Order of two Bloch levels at Y in a rectangular lattice with plane group p2mm

A particle in the infinite continuum has H = −∇² + V, with

V = −0.8 C₁ − 0.6 C₂
C₁ = cos y
C₂ = cos x cos 2y

The coordinates are the phases bᵢ·r of the cell's reciprocal basis, so ∇² = ∂x² + 0.5∂y², with energies in units of ħ²b₁²/2m. Reciprocal vectors G = (h, j) have integer entries, and |G|² = h² + 0.5j².

At Bloch vector k = (0, 1/2), sector A is even under (x, y) → (−x, y), and odd under (−x, −y). Sector B is even under (−x, y) and (x, −y). Bound their lowest levels, E_A and E_B, and Δ = E_B − E_A.

Bounds are rounded outwards (lower ones down, upper ones up). Percentages, and bounds on Δ for this V, come from the printed numbers.

Term by term, V ≥ v = −(0.8×1 + 0.6×1) = −1.4.

Sector A has symmetrized waves of kinetic energy 0.125, 1.125, 1.125, …, of which seven are needed.

function | kinetic energy t | mean square
f₁ = sin(y/2) | 0.125 | 1/2
f₂ = cos x sin(y/2) | 1.125 | 1/4
f₃ = sin(3y/2) | 1.125 | 1/2
f₄ = cos x sin(3y/2) | 2.125 | 1/4
f₅ = sin(5y/2) | 3.125 | 1/2
f₆ = cos x sin(5y/2) | 4.125 | 1/4
f₇ = cos x sin(7y/2) | 7.125 | 1/4

C₁f₁ = −(1/2) f₁ + (1/2) f₃
C₂f₁ = −(1/2) f₄ + (1/2) f₆
Vf₁ = 0.4 f₁ − 0.4 f₃ + 0.3 f₄ − 0.3 f₆
C₁f₃ = (1/2) f₁ + (1/2) f₅
C₂f₃ = −(1/2) f₂ + (1/2) f₇
Vf₃ = −0.4 f₁ + 0.3 f₂ − 0.4 f₅ − 0.3 f₇

So f₁ has energy θ = 0.125 + 0.4 = 0.525, and squared couplings (after normalization) w₃ = 0.4² = 0.16, w₄ = 0.3²/2 = 0.045 and w₆ = 0.3²/2 = 0.045. Orthogonal to f₁ and f₃, H ≥ t + v ≥ 1.125 − 1.4 = −0.275. So E = −0.315 is a lower bound if the Schur complement of H − E on f₁ and f₃ is nonnegative. Each other function lowers that by at most the product of its couplings over t + v − E, which leaves 1/2 × [[a, b], [b, c]], with
a = 0.84 − 0.045/1.04 − 0.045/3.04 ≥ 0.7819
c = 1.44 − 0.045/0.04 − 0.16/2.04 − 0.045/6.04 ≥ 0.2291
b = −0.4
As a > 0 and ac ≥ b², E_A ≥ −0.315. From above, f₁ + u f₃ has energy (0.525 − 0.8 u + 1.125 u²)/(1 + u²), and u = 0.5 gives E_A ≤ 0.325.

Sector B starts at t = 0.125, 1.125, 1.125, …, of which seven are needed.

function | t | mean square
g₁ = cos(y/2) | 0.125 | 1/2
g₂ = cos x cos(y/2) | 1.125 | 1/4
g₃ = cos(3y/2) | 1.125 | 1/2
g₄ = cos x cos(3y/2) | 2.125 | 1/4
g₅ = cos(5y/2) | 3.125 | 1/2
g₆ = cos x cos(5y/2) | 4.125 | 1/4
g₇ = cos x cos(7y/2) | 7.125 | 1/4

C₁g₁ = (1/2) g₁ + (1/2) g₃
C₂g₁ = (1/2) g₄ + (1/2) g₆
Vg₁ = −0.4 g₁ − 0.4 g₃ − 0.3 g₄ − 0.3 g₆
C₁g₃ = (1/2) g₁ + (1/2) g₅
C₂g₃ = (1/2) g₂ + (1/2) g₇
Vg₃ = −0.4 g₁ − 0.3 g₂ − 0.4 g₅ − 0.3 g₇

Here θ = 0.125 − 0.4 = −0.275, and w₃ = 0.4² = 0.16, w₄ = 0.3²/2 = 0.045 and w₆ = 0.3²/2 = 0.045. Keeping g₁ and g₃, with E = −0.456 below 1.125 − 1.4:
a = 0.181 − 0.045/1.181 − 0.045/3.181 ≥ 0.1287
c = 1.581 − 0.045/0.181 − 0.16/2.181 − 0.045/6.181 ≥ 1.2517
b = −0.4
As a > 0 and ac ≥ b², E_B ≥ −0.456. From above, g₁ + u g₃ has energy (−0.275 − 0.8 u + 1.125 u²)/(1 + u²), and u = 0.27 gives E_B ≤ −0.381.

So far −0.781 ≤ Δ ≤ −0.066, which already puts B lower. Now let P project on a sector's n functions of least kinetic energy, listed above or not. Ritz's upper bound ignores the rest. Schur's lower bound keeps the couplings to them, but lowers V to −1.4 among them. Aronszajn's lowers W = V + 1.4 ≥ 0 to WP(PWP)⁻¹PW, and also bounds the second level, which Temple's inequality needs.

sector | n | Ritz (upper) | Schur | Aronszajn | Temple | (upper − best lower)/splitting | time
A | 1 | 0.53 | −0.45 | −0.37 | no bound | 129% | 3 ms
A | 3 | 0.32 | 0.17 | 0.20 | 0.02 | 17% | 3 ms
A | 7 | 0.2753 | 0.2727 | 0.2727 | 0.2598 | 0.37% | 4 ms
A | 16 | 0.2732214 | 0.2732177 | 0.2732177 | 0.2731682 | 0.00053% | 4 ms
B | 1 | −0.27 | −0.70 | −0.62 | no bound | 50% | 3 ms
B | 3 | −0.383 | −0.454 | −0.441 | −0.521 | 8.3% | 3 ms
B | 7 | −0.4223 | −0.4238 | −0.4237 | −0.4312 | 0.20% | 3 ms
B | 16 | −0.4235092 | −0.4235163 | −0.4235161 | −0.4236065 | 0.00099% | 4 ms

Hence −0.6967375 ≤ Δ ≤ −0.6967269, and B is lower. Among all the levels at this k (uncertified), E_A is band 2 and E_B is band 1.

First-order perturbation theory gives Δ = −0.8. Second order gives 0.525 − 0.16/1 − 0.045/2 − 0.045/4 ≈ 0.331 for A, which is provably too high, by about 8.3% of |Δ|. For B it gives −0.275 − 0.16/1 − 0.045/2 − 0.045/4 ≈ −0.469, which is provably too low, by about 6.5% of |Δ|.

By Hellmann–Feynman, ⟨C⟩ is a level's slope in that term's amplitude. The means in the converged states are uncertified, and the last column is proved.

term | mean in f₁ | in state A | in g₁ | in state B | Δ without the term
C₁ | −1/2 | 0.06 | 1/2 | 0.74 | [−0.000001, 0.000001]
C₂ | 0 | 0.13 | 0 | 0.13 | [−0.698, −0.697]